Exactly solvable pieces for the spin-1 Heisenberg model on a modulated checkerboard lattice, J = (−1, 1/2, 1/3, 1/2)

Spins 1 sit on an infinite checkerboard lattice with a periodic pattern of couplings. Its 2D cell has eight sites (A1 to A4, B1 to B4), and A4(1,0) is A4 shifted by (1,0) cells. Each cell's 24 bonds form four symmetry classes:
class 1, J₁ = −1: A1–A2, A1–A4(1,0), A2–A3(1,0), A3–A4 (making squares)
class 2, J₂ = 1/2: B1–B2, B1–B3(0,−1), B2–B4(0,−1), B3–B4 (making squares)
class 3, J₃ = 1/3: A1–B2, A1–B3, A2–B1, A2–B4(1,−1), A3–B2, A3–B3, A4–B1(−1,1), A4–B4 (making squares)
class 4, J₄ = 1/2: A1–B1, A1–B1(0,1), A2–B2, A2–B2(1,0), A3–B4, A3–B4(0,−1), A4–B3, A4–B3(−1,0) (making chains)
H = Σ J Sᵢ·Sⱼ counts each bond once, with ħ = 1. Bound the ground-state energy per site, e.

Decimal bounds are rounded outwards (lower ones down, upper ones up). Gaps and percentages come from the printed numbers.

Let cₖ be the mean of ⟨S·S⟩ over class k. The classes have 1/2, 1/2, 1 and 1 bonds per site, so e = −(1/2)c₁ + (1/4)c₂ + (1/3)c₃ + (1/2)c₄. An operator inequality on a small piece, averaged over its symmetry copies, constrains c₁, c₂, c₃ and c₄ in any state. Minimizing e under such constraints gives a lower bound. A piece's sites are numbered as listed, and a sum of spins shares its letter with its quantum number.

Single bonds allow −2 ≤ c₁, c₂, c₃, c₄ ≤ 1, so e ≥ −8/3, with the optimum c = (1, −2, −2, −2).

Stars.
(a) On the four-arm star {A1, B1, B2, B3, B1(0,1)}, K = S₂+S₃+S₄+S₅ and T = S₁+K give S₁·K = (1/2)T(T+1) − (1/2)K(K+1) − 1, with minimum −5 at (K, T) = (4, 3) (next −4 at (3, 2), then −3 at (2, 1)). Its bonds 1–3, 1–4 (class 3) and 1–2, 1–5 (class 4) give 2c₃ + 2c₄ ≥ −5, which the last optimum's −8 violates.
(b) The four-arm star {B1, A1, B2, A1(0,−1), B3(0,−1)} has the levels of (a). Its bonds 1–3, 1–5 (class 2) and 1–2, 1–4 (class 4) give 2c₂ + 2c₄ ≥ −5, which the last optimum's −8 violates.
(c) On the six-arm star {B1, A1, A2, B2, A1(0,−1), B3(0,−1), A4(1,−1)}, K = S₂+…+S₇ and T = S₁+K give S₁·K = (1/2)T(T+1) − (1/2)K(K+1) − 1, with minimum −7 at (K, T) = (6, 5) (next −6 at (5, 4), then −5 at (4, 3)). Its bonds 1–4, 1–6 (class 2), 1–3, 1–7 (class 3) and 1–2, 1–5 (class 4) give 2c₂ + 2c₃ + 2c₄ ≥ −7, which the last optimum's −12 violates.
By c₁ ≤ 1, (a), (b) and (c), e = (1/2)(−c₁) + (1/8)(2c₃ + 2c₄) + (1/12)(2c₂ + 2c₄) + (1/24)(2c₂ + 2c₃ + 2c₄) ≥ −1/2 − 5/8 − 5/12 − 7/24 = −11/6, now at c = (1, −1, −1, −3/2).

Simplices.
(d) On the triangle {A1, B1, B2}, T = S₁+S₂+S₃ gives S₁·S₂ + S₁·S₃ + S₂·S₃ = (1/2)T(T+1) − 3, with minimum −3 at T = 0 (next −2 at 1, then 0 at 2). Its bonds 2–3 (class 2), 1–3 (class 3) and 1–2 (class 4) give c₂ + c₃ + c₄ ≥ −3, which the last optimum's −7/2 violates.
(e) On the tetrahedron {A1, A2, B1, B2}, T = S₁+S₂+S₃+S₄ gives S₁·S₂ + S₁·S₃ + S₁·S₄ + S₂·S₃ + S₂·S₄ + S₃·S₄ = (1/2)T(T+1) − 4, with minimum −4 at T = 0 (next −3 at 1, then −1 at 2). Its bonds 1–2 (class 1), 3–4 (class 2), 1–4, 2–3 (class 3) and 1–3, 2–4 (class 4) give c₁ + c₂ + 2c₃ + 2c₄ ≥ −4, which the last optimum's −5 violates.
The new optimum also rests on a piece of an earlier kind.
(f) On the two-arm star {A1, B1, B1(0,1)}, K = S₂+S₃ and T = S₁+K give S₁·K = (1/2)T(T+1) − (1/2)K(K+1) − 1, with minimum −3 at (K, T) = (2, 1) (next −2 at (1, 0), then −1 at (1, 1) and (2, 2)). Its two bonds of class 4 give 2c₄ ≥ −3, which the last optimum's −3 just meets.
By c₁ ≤ 1, (f), (d) and (e), e = (7/12)(−c₁) + (1/12)(2c₄) + (1/6)(c₂ + c₃ + c₄) + (1/12)(c₁ + c₂ + 2c₃ + 2c₄) ≥ −7/12 − 1/4 − 1/2 − 1/3 = −5/3, now at c = (1, −1, −1/2, −3/2).

Complete multipartite pieces gain nothing, as c = (1, −1, −1/2, −3/2) still satisfies all 6 inequalities kept for these pieces, which aren't listed here.

Pieces with weighted inner bonds.
(g) On the bow tie {A1, B1, B2, B3, B1(0,1)}, K = S₂+S₃, L = S₄+S₅, M = K+L and T = S₁+M give 2S₁·M + S₄·S₅ + S₂·S₃ = T(T+1) − M(M+1) + (1/2)L(L+1) + (1/2)K(K+1) − 6, with minimum −8 at (K, L, M, T) = (1, 1, 2, 1), (1, 2, 3, 2) and (2, 2, 4, 3) (next −7 at (0, 1, 1, 0) and (0, 2, 2, 1)), up to swapping like groups of sites. Its bonds 2–3, 4–5 (class 2), 1–3, 1–4 (class 3) and 1–2, 1–5 (class 4), counted with their weights, give 2c₂ + 4c₃ + 4c₄ ≥ −8, which the last optimum's −10 violates.
(h) On the 7-site piece {B1, A1, A1(0,−1), A2, B2, B3(0,−1), A4(1,−1)}, K = S₄+S₅, L = S₆+S₇, M = S₂+S₃+K+L and T = S₁+M give S₁·M + S₆·S₇ + S₄·S₅ = (1/2)T(T+1) − (1/2)M(M+1) + (1/2)L(L+1) + (1/2)K(K+1) − 5, with minimum −7 at (K, L, M, T) = (0, 0, 2, 1), (0, 1, 3, 2) and (1, 1, 4, 3) (next −6), up to swapping like groups of sites. Its bonds 1–5, 1–6 (class 2), 1–4, 1–7 (class 3) and 1–2, 1–3, 4–5, 6–7 (class 4) give 2c₂ + 2c₃ + 4c₄ ≥ −7, which the last optimum's −9 violates.
By c₁ ≤ 1, (g) and (h), e = (1/2)(−c₁) + (1/24)(2c₂ + 4c₃ + 4c₄) + (1/12)(2c₂ + 2c₃ + 4c₄) ≥ −1/2 − 1/3 − 7/12 = −17/12, now at c = (1, 0, −1/2, −3/2).

Trial states give upper bounds.
Point the spins in a plane, with A1 at 0°, A2 at 0°, A3 at 0°, A4 at 0°, B1 at 150°, B2 at 210°, B3 at 210°, B4 at 150° in every cell. Then c₁ = cos 0°, c₂ = cos 60°, c₃ = cos 150° and c₄ = cos 150°, so e ≤ −1.0966.
Put B1, B2, B3 and B4 down and A1, A2, A3 and A4 up in every cell. Then 0 of 4, 0 of 4, 8 of 8 and 8 of 8 bonds are antiparallel, so c = (1, 1, −1, −1) and e ≤ −13/12 < −1.0833.
On each antiparallel bond, with i up and j down, now apply exp(−2iθ SˣᵢSʸⱼ), and write s = sin θ, u = cos θ. These gates commute, and a partner of spin S shortens a site's mean spin by u^(2S). Summing 2S over a site's partners gives m = 8. With g = uᵐ⁻¹, a gated bond's ⟨S·S⟩ is multiplied by gᵢgⱼ + s(gᵢ + gⱼ), and any other's by u^(2S) for each partner that its ends don't share:
  c₁ = u⁸
  c₂ = u⁸
  c₃ = −u¹⁴ − 2su⁷
  c₄ = −u¹⁴ − 2su⁷
At s = 0.11, c ≈ (0.9525, 0.9525, −1.1291, −1.1291) and e ≤ −1.1790.
Or isolate the square {A1, A3(1,0), A2, A4(1,0)} and the square {B1, B4(0,−1), B2, B3(0,−1)}, repeated in every cell. Rotation-averaged ground states make all other bonds vanish. On {A1, A3(1,0), A2, A4(1,0)}, K = S₁+S₂, L = S₃+S₄ and T = K+L give −K·L = −(1/2)T(T+1) + (1/2)L(L+1) + (1/2)K(K+1), with minimum −4 at (K, L, T) = (2, 2, 4). On {B1, B4(0,−1), B2, B3(0,−1)}, K = S₁+S₂, L = S₃+S₄ and T = K+L give (1/2)K·L = (1/4)T(T+1) − (1/4)L(L+1) − (1/4)K(K+1), with minimum −3 at (K, L, T) = (2, 2, 0). So e ≤ (−4 − 3)/8 = −7/8 = −0.875.

Each row keeps the pieces above it, except in the last column. Gaps run from the exact fractions above to the −1.1790 of the gated state, relative to its magnitude.
pieces added | inequalities kept for these pieces (the strongest for each left side) | e ≥ | gap | e ≥ from these and single bonds
single bonds | 8 | −2.6667 | 126% | −2.6667
stars | 27 | −1.8334 | 55% | −1.8334
simplices | 3 | −1.6667 | 41% | −1.7500
complete multipartite pieces | 6 | −1.6667 | 41% | −2.2084
pieces with weighted inner bonds | 238 | −1.4167 | 20% | −1.4167
The last column also rests on:
  2c₃ + 2c₄ ≥ −6, from equal weights on the square {A1, A2, B1, B2} (opposite corners first)
  4c₂ ≥ −6, from equal weights on the square {B1, B4(0,−1), B2, B3(0,−1)} (opposite corners first)
  for simplices, e = (7/12)(−c₁) + (1/6)c₄ + (1/6)(c₂ + c₃ + c₄) + (1/12)(c₁ + c₂ + 2c₃ + 2c₄) ≥ −7/12 − 1/3 − 1/2 − 1/3 = −7/4
  for complete multipartite pieces, e = (1/2)(−c₁) + (1/6)c₄ + (1/6)(2c₃ + 2c₄) + (1/16)(4c₂) ≥ −1/2 − 1/3 − 1 − 3/8 = −53/24
Of the inequalities kept in all rows together, 264 aren't printed above, as no bound in the table needs them.

So −1.4167 ≤ e ≤ −1.1790. The gated state leaves slack 0.0475 in c₁ ≤ 1, 0.8722 in (g) and 2.1304 in (h). Multiplied by 1/2, 1/24 and 1/12, that is 10%, 15% and 75% of the gap of 0.2377. With e ≤ −1.1790, single bonds and the lettered inequalities force c₁ ≥ 0.524; −1.926 ≤ c₃ ≤ 0.963; −1.500 ≤ c₄ ≤ 0.926.

Varying J₂ alone also uses:
  4c₂ + c₃ + 2c₄ ≥ −7, from weights 2 (1–2, 1–3, 1–4) and 1 (3–4) on the tailed triangle {B1, B3(0,−1), A1, B2}
  4c₂ + 2c₃ + 4c₄ ≥ −8, from weights 2 (1–2, 1–3, 1–4, 1–5) and 1 (2–3, 4–5) on the bow tie {B1, A1, B2, A1(0,−1), B3(0,−1)}
  4c₂ + 4c₃ + 2c₄ ≥ −8, from weights 2 (1–2, 1–3, 1–4, 1–5) and 1 (2–3, 4–5) on the bow tie {B1, A2, B2, B3(0,−1), A4(1,−1)}
  2c₁ + 4c₂ + 6c₃ + 6c₄ ≥ −10, from weights 2 (1–2, 1–3, 1–4, 1–5, 1–6, 1–7) and 1 (2–3, 2–4, 3–4, 5–6, 5–7, 6–7) on the 7-site piece {B1, A1, A2, B2, A1(0,−1), B3(0,−1), A4(1,−1)}
The bound is then a broken line:
J₂ | optimal c | e ≥
0 to 1/3 | (1, 1, −1, −3/2) | −19/12 + (1/2)J₂
1/3 to 5/9 | (1, 0, −1/2, −3/2) | −17/12
5/9 to 8/9 | (1, −1/2, −1/3, −4/3) | −23/18 − (1/4)J₂
8/9 to 10/9 | (1, −1, −2/3, −2/3) | −19/18 − (1/2)J₂
10/9 to 2 | (1, −3/2, −1/3, −1/3) | −7/9 − (3/4)J₂